Intermediate Hamiltonians for an ion with a frozen exponential core

In the continuum in three dimensions, H = −½∇² + V(r) in atomic units, with V(r) = −2/r − 2(1/r + 3)e^(−6r). Bound the lowest level E with ℓ = 0 and with ℓ = 1, by splitting off a solvable Coulomb Hamiltonian H₀ and projecting the rest on N functions. Errors, in brackets, are relative to the binding energy.

Bounds are rounded outwards (lower ones down, upper ones up), and the Sturmians' κ and Z in the safe direction. Errors come from the printed numbers.

Write H = H₀ + W with W > 0. By Cauchy–Schwarz, W ≥ Σ|i⟩(B⁻¹)ᵢⱼ⟨j| for any N functions, where Bᵢⱼ = ⟨i|1/W|j⟩. Bazley takes H₀'s lowest eigenstates, so the levels are bounded below by those of an N×N matrix, but capped at the first level of H₀ that is left out. Ritz's upper bound uses ⟨i|W|j⟩ in place of B⁻¹. Integrals and eigenvalues are enclosed in interval arithmetic, and errors are measured from the middle of a validated node count's interval. The tables give that matrix's lowest eigenvalue, the cap, and the resulting bounds.

For ℓ = 0, −3.86508020 < E < −3.86508019, and the next level is between −0.6432 and −0.6431. The base potential −4/r leaves W = 2/r + (−2/r − 6)e^(−6r). H₀'s levels begin −8, −2 and −8/9, and its first two reduced radial functions are r e^(−4r) and (1 − 2r)r e^(−2r). In the first, ⟨1/W⟩ ≈ 0.2514256, whose inverse 3.97732 replaces ⟨W⟩ = 1464/343 ≈ 4.26822. For N = 2, with normalized functions, B ≈ [[0.251426, −0.0553197], [−0.0553197, 0.756808]] and B⁻¹ ≈ [[4.04233, 0.295478], [0.295478, 1.34294]].
N | matrix's lowest | cap | lower | Ritz | lower, next level
1 | −4.023 | −2 | −4.03 (4.3%) | −3.73 (3.5%) | −2.00 (211%)
2 | −3.984 | −8/9 | −3.99 (3.2%) | −3.811 (1.4%) | −0.889 (38%)
3 | −3.975 | −0.5 | −3.98 (3.0%) | −3.822 (1.1%) | −0.668 (3.9%)
4 | −3.972 | −0.32 | −3.98 (3.0%) | −3.825 (1.0%) | −0.667 (3.7%)
6 | −3.969 | −8/49 | −3.97 (2.7%) | −3.828 (0.96%) | −0.666 (3.6%)

Bound Coulomb states are not complete, but the Sturmians Sₙ, which are r e^(−κr) times Laguerre polynomials orthonormal in the weight 1/r, are. With a base −Z/r, they make H₀ + ½κ² diagonal, with entries κ(n + 1) − Z for n = 0, 1, …. Projecting W on Sₙ/r then proves E ≥ −½κ² if that diagonal plus B⁻¹ is positive, and no omitted entry is negative. Any Z ≥ 4 keeps W positive, and Z is taken about as large as the omitted entries allow. The Ritz column uses its own κ, at which −½κ² is its result. For N = 1, κ = 2.808 and Z = 5.6 give the entries −2.792 and 0.016, and B⁻¹ ≈ 2.79269 lifts the first to 0.00069. For N = 2, κ = 2.7831 and Z = 8.3 give the entries −5.5169, −2.7338 and 0.0493. Then B ≈ [[0.1802074, 0.01420892], [0.01420892, 0.1741233]], and the sum [[0.0681972, −0.455759], [−0.455759, 3.04645]] has determinant 0.000043.
N | κ | Z | lower | Sturmian Ritz | time
1 | 2.808 | 5.6 | −3.943 (2.0%) | −3.59 (7.1%) | 50 ms
2 | 2.7831 | 8.3 | −3.8729 (0.20%) | −3.808 (1.5%) | 0.1 s
3 | 2.78066 | 11.1 | −3.86604 (0.025%) | −3.853 (0.31%) | 0.2 s
4 | 2.780359 | 13.9 | −3.86520 (0.0031%) | −3.8628 (0.059%) | 0.3 s
6 | 2.7803179 | 19 | −3.8650839 (0.000096%) | −3.865014 (0.0017%) | 0.5 s
From below, one Sturmian beats the best result with six bound states.

For ℓ = 1, −0.5114278 < E < −0.5114277, and the next level is between −0.22601 and −0.22600. With the base −4/r, H₀'s levels begin −2, −8/9 and −0.5, and its first two reduced radial functions are r²e^(−2r) and (1 − 2r/3)r²e^(−4r/3). In the first, ⟨1/W⟩ ≈ 0.633118, whose inverse 1.57948 replaces ⟨W⟩ = 1.88736. For N = 2, with normalized functions, B ≈ [[0.633118, −0.217129], [−0.217129, 1.56461]] and B⁻¹ ≈ [[1.65841, 0.230147], [0.230147, 0.671076]].
N | matrix's lowest | cap | lower | Ritz | lower, next level
1 | −0.4205 | −8/9 | −0.889 (74%) | −0.112 (78%) | −0.889 (293%)
2 | −0.51802 | −0.5 | −0.5181 (1.3%) | −0.5050 (1.3%) | −0.500 (121%)
3 | −0.51802 | −0.32 | −0.5181 (1.3%) | −0.5052 (1.2%) | −0.320 (42%)
4 | −0.51798 | −2/9 | −0.5180 (1.3%) | −0.5056 (1.1%) | −0.2284 (1.1%)
6 | −0.5179003 | −1/8 | −0.5180 (1.3%) | −0.5060 (1.1%) | −0.2284 (1.1%)
The cap sets the lower bound on E at N = 1.

The deeper base −8/r, tuned for N = 6, has the levels −8, −32/9 and −2. In its lowest state, ⟨1/W⟩ ≈ 0.107127, whose inverse 9.33471 replaces ⟨W⟩ = 188372/16807 ≈ 11.2079. For N = 2, with normalized functions, B ≈ [[0.107127, −0.0357990], [−0.0357990, 0.261028]] and B⁻¹ ≈ [[9.78308, 1.34171], [1.34171, 4.01502]].
N | matrix's lowest | cap | lower | Ritz | lower, next level
1 | 1.335 | −32/9 | −3.56 (596%) | 3.21 (728%) | −3.56 (1480%)
2 | −0.3748 | −2 | −2.00 (291%) | −0.298 (42%) | −2.00 (785%)
3 | −0.50727 | −1.28 | −1.280 (150%) | −0.500 (2.2%) | −1.28 (466%)
4 | −0.51243 | −8/9 | −0.889 (74%) | −0.5103 (0.22%) | −0.889 (293%)
6 | −0.51245 | −0.5 | −0.5125 (0.21%) | −0.51042 (0.20%) | −0.500 (121%)
The cap sets the lower bound on E at N = 1, 2, 3 and 4.

With Sturmians, the entries are κ(n + 2) − Z. For N = 1, κ = 1.34 and Z = 4 give the entries −1.32 and 0.02, and B⁻¹ ≈ 1.94557 lifts the first to 0.63. For N = 2, κ = 1.0127 and Z = 4.05 give the entries −2.0246, −1.0119 and 0.0008. Then B ≈ [[0.4937606, 0.008761496], [0.008761496, 0.5011636]], and the sum [[0.00130144, −0.0354174], [−0.0354174, 0.984076]] has determinant 0.000026.
N | κ | Z | lower | Sturmian Ritz | time
1 | 1.34 | 4 | −0.898 (76%) | −0.5100 (0.28%) | 50 ms
2 | 1.0127 | 4.05 | −0.5128 (0.27%) | −0.51052 (0.18%) | 0.1 s
3 | 1.01184 | 5 | −0.51192 (0.096%) | −0.51081 (0.12%) | 0.2 s
4 | 1.01157 | 6 | −0.51164 (0.042%) | −0.51102 (0.080%) | 0.3 s
6 | 1.011409 | 8 | −0.511475 (0.0092%) | −0.51126 (0.033%) | 0.5 s
From below, three Sturmians beat the best result with six bound states.